A sum of squares for a cluster–Ising model on an infinite chain of period three

Each site has a spin ½ with Pauli matrices X, Y, Z, and a string is a product of these. H is the sum of h over all shifts of the site numbers by multiples of 3. Enclose the ground-state energy per cell, e₀, for
  (a) h = −2Z₃X₄Z₅ − Z₁X₂Z₃ − Z₂X₃Z₄ − 3X₁X₂ − X₂X₃ − X₃X₄
  (b) h = −Z₃X₄Z₅ − 2Z₁X₂Z₃ − Z₂X₃Z₄ + 2Z₁Z₂ + 2Z₂Z₃ + 4Z₃Z₄

Bounds are rounded outwards (lower ones down, upper ones up). Unless stated otherwise, percentages come from the rounded numbers as printed.

(a) Giving each term its own lowest eigenvalue, e₀ ≥ −9. The aim is to write the energy as a constant plus squares A†A, whose means cannot be negative. H is unchanged by shifts. Average the ground state over them, and write ≃ between operators that then have equal means. In A†A, two strings with real coefficients leave a cross term only if they commute, and a relative factor i reverses that. Take
  A₁ = 2 − 3Z₂X₃Z₄ − 3X₃X₄ − iY₃Z₅ + X₃X₅ + iZ₂X₃Y₄X₅ + Z₂Y₃Y₄Z₅
    A₁†A₁ = 26 − 12Z₂X₃Z₄ − 12X₃X₄ + 4X₃X₅ + 4Z₂Y₃Y₄Z₅ − 12X₄X₅ − 12Z₃X₄Z₅ ≃ 26 − 12Z₂X₃Z₄ − 12X₃X₄ + 4X₃X₅ + 4Z₂Y₃Y₄Z₅ − 12X₁X₂ − 12Z₃X₄Z₅
  A₂ = 3 − 2X₁X₃ − Z₂Y₃Y₄Z₅ − Z₃Y₄Y₅Z₆
    A₂² = 15 − 12X₁X₃ − 6Z₂Y₃Y₄Z₅ − 6Z₃Y₄Y₅Z₆ + 2Z₂X₃X₅Z₆
  A₃ = 10 − 3Z₃X₄Z₅ − 3Z₄X₅Z₆ − 6X₄X₅ − 3X₅X₆
    A₃² = 163 − 60Z₃X₄Z₅ − 60Z₄X₅Z₆ − 120X₄X₅ − 60X₅X₆ + 18Z₃Y₄Y₅Z₆ + 36X₄X₆ ≃ 163 − 60Z₃X₄Z₅ − 60Z₁X₂Z₃ − 120X₁X₂ − 60X₂X₃ + 18Z₃Y₄Y₅Z₆ + 36X₁X₃
Let W = 5A₁†A₁ + 3A₂² + A₃², and compare it with the energy term by term:
operator | coefficient in W | in 60h
Z₃X₄Z₅ | 5·(−12) − 60 = −120 | −120
Z₁X₂Z₃ | −60 | −60
Z₂X₃Z₄ | 5·(−12) = −60 | −60
X₁X₂ | 5·(−12) − 120 = −180 | −180
X₂X₃ | −60 | −60
X₃X₄ | 5·(−12) = −60 | −60
X₃X₅ | 5·4 = 20 | 0
Z₂Y₃Y₄Z₅ | 5·4 + 3·(−6) = 2 | 0
X₁X₃ | 3·(−12) + 36 = 0 | 0
Z₃Y₄Y₅Z₆ | 3·(−6) + 18 = 0 | 0
Z₂X₃X₅Z₆ | 3·2 = 6 | 0
1 | 5·26 + 3·15 + 163 = 338 | 0
So 60h ≃ W − 338 − 20X₃X₅ − 2Z₂Y₃Y₄Z₅ − 6Z₂X₃X₅Z₆. As ⟨W⟩ ≥ 0 and no string's mean exceeds 1 in size, e₀ ≥ (−338 − 20 − 2 − 6)/60 = −61/10 = −6.1.

For an upper bound, start from the uniform mixture with X₁X₂ = X₂X₃ = X₃X₄ = 1, repeated every three sites. With c = cos θ and s = sin θ, U = exp(iθG/2) has U†PU = cP + i·sPG if P anticommutes with G. Apply U, with all its repeats, in turn for
  G = Y₃Z₅, c₁ = 24/25, s₁ = 7/25
  G = Y₁Z₃, c₂ = 40/41, s₂ = 9/41
Only products of the fixed strings have nonzero means in the starting state, so ⟨Z₃X₄Z₅⟩ = s₁c₂ = 56/205, ⟨Z₁X₂Z₃⟩ = c₁s₂ = 216/1025, ⟨Z₂X₃Z₄⟩ = 0, ⟨X₁X₂⟩ = c₁c₂ = 192/205, ⟨X₂X₃⟩ = c₁²c₂ = 4608/5125, ⟨X₃X₄⟩ = c₁c₂² = 1536/1681. This gives ⟨h⟩ = −2·(56/205) − 216/1025 − 3·(192/205) − 4608/5125 − 1536/1681 ≤ −5.3796.

Hence −6.1 ≤ e₀ ≤ −5.3796, a gap of 13% of the trial energy's depth below the spectrum's mean (at 0). A ring of 12 sites gives −5.544 (uncertified). Of the unrounded lower bound's slack in that ring, in shares rounded to add up, the squares in turn hold 38%, 18%, 18%, and the leftover terms 26%.

(b) Term by term, e₀ ≥ −12. Average as before. Take
  A₁ = 2 − 9Z₂X₃Z₄ + 8iZ₂Y₃ + 2Z₂Y₃Y₄Z₅
    A₁†A₁ = 153 − 36Z₂X₃Z₄ + 8Z₂Y₃Y₄Z₅ + 144Z₃Z₄ − 36Z₃X₄Z₅
  A₂ = 9 − 4Z₁X₂Z₃ + 4Z₁Z₂ + 4Z₂Z₃
    A₂² = 129 − 72Z₁X₂Z₃ + 72Z₁Z₂ + 72Z₂Z₃ + 32Z₁Z₃
  A₃ = 4 − 4Z₄Z₆ − Z₂Y₃Y₄Z₅
    A₃² = 33 − 32Z₄Z₆ − 8Z₂Y₃Y₄Z₅ ≃ 33 − 32Z₁Z₃ − 8Z₂Y₃Y₄Z₅
Let W = A₁†A₁ + A₂² + A₃²:
operator | in W | in 36h
Z₃X₄Z₅ | −36 | −36
Z₁X₂Z₃ | −72 | −72
Z₂X₃Z₄ | −36 | −36
Z₁Z₂ | 72 | 72
Z₂Z₃ | 72 | 72
Z₃Z₄ | 144 | 144
Z₂Y₃Y₄Z₅ | 8 − 8 = 0 | 0
Z₁Z₃ | 32 − 32 = 0 | 0
1 | 153 + 129 + 33 = 315 | 0
So 36h ≃ W − 315. As ⟨W⟩ ≥ 0, e₀ ≥ −35/4 = −8.75.

For an upper bound, start from the uniform mixture with Z₁Z₂ = Z₂Z₃ = Z₃Z₄ = −1, repeated every three sites. Apply U, with all its repeats, in turn for
  G = Z₁Y₂, c₁ = 15/17, s₁ = 8/17
  G = Y₁Z₂, c₂ = 40/41, s₂ = 9/41
  G = Z₂Y₃, c₃ = 40/41, s₃ = 9/41
Then ⟨Z₃X₄Z₅⟩ = s₂c₃ = 360/1681, ⟨Z₁X₂Z₃⟩ = s₁ = 8/17, ⟨Z₂X₃Z₄⟩ = c₂s₃ = 360/1681, ⟨Z₁Z₂⟩ = −c₁c₂ = −600/697, ⟨Z₂Z₃⟩ = −c₁c₃ = −600/697, ⟨Z₃Z₄⟩ = −c₂c₃ = −1600/1681. This gives ⟨h⟩ = −360/1681 − 2·(8/17) − 360/1681 + 2·(−600/697) + 2·(−600/697) + 4·(−1600/1681) ≤ −8.6200.

Hence −8.75 ≤ e₀ ≤ −8.6200, a gap of 1.5% of the trial energy's depth below the spectrum's mean (at 0). A ring of 12 sites gives −8.651. The squares hold 32%, 24%, 44%.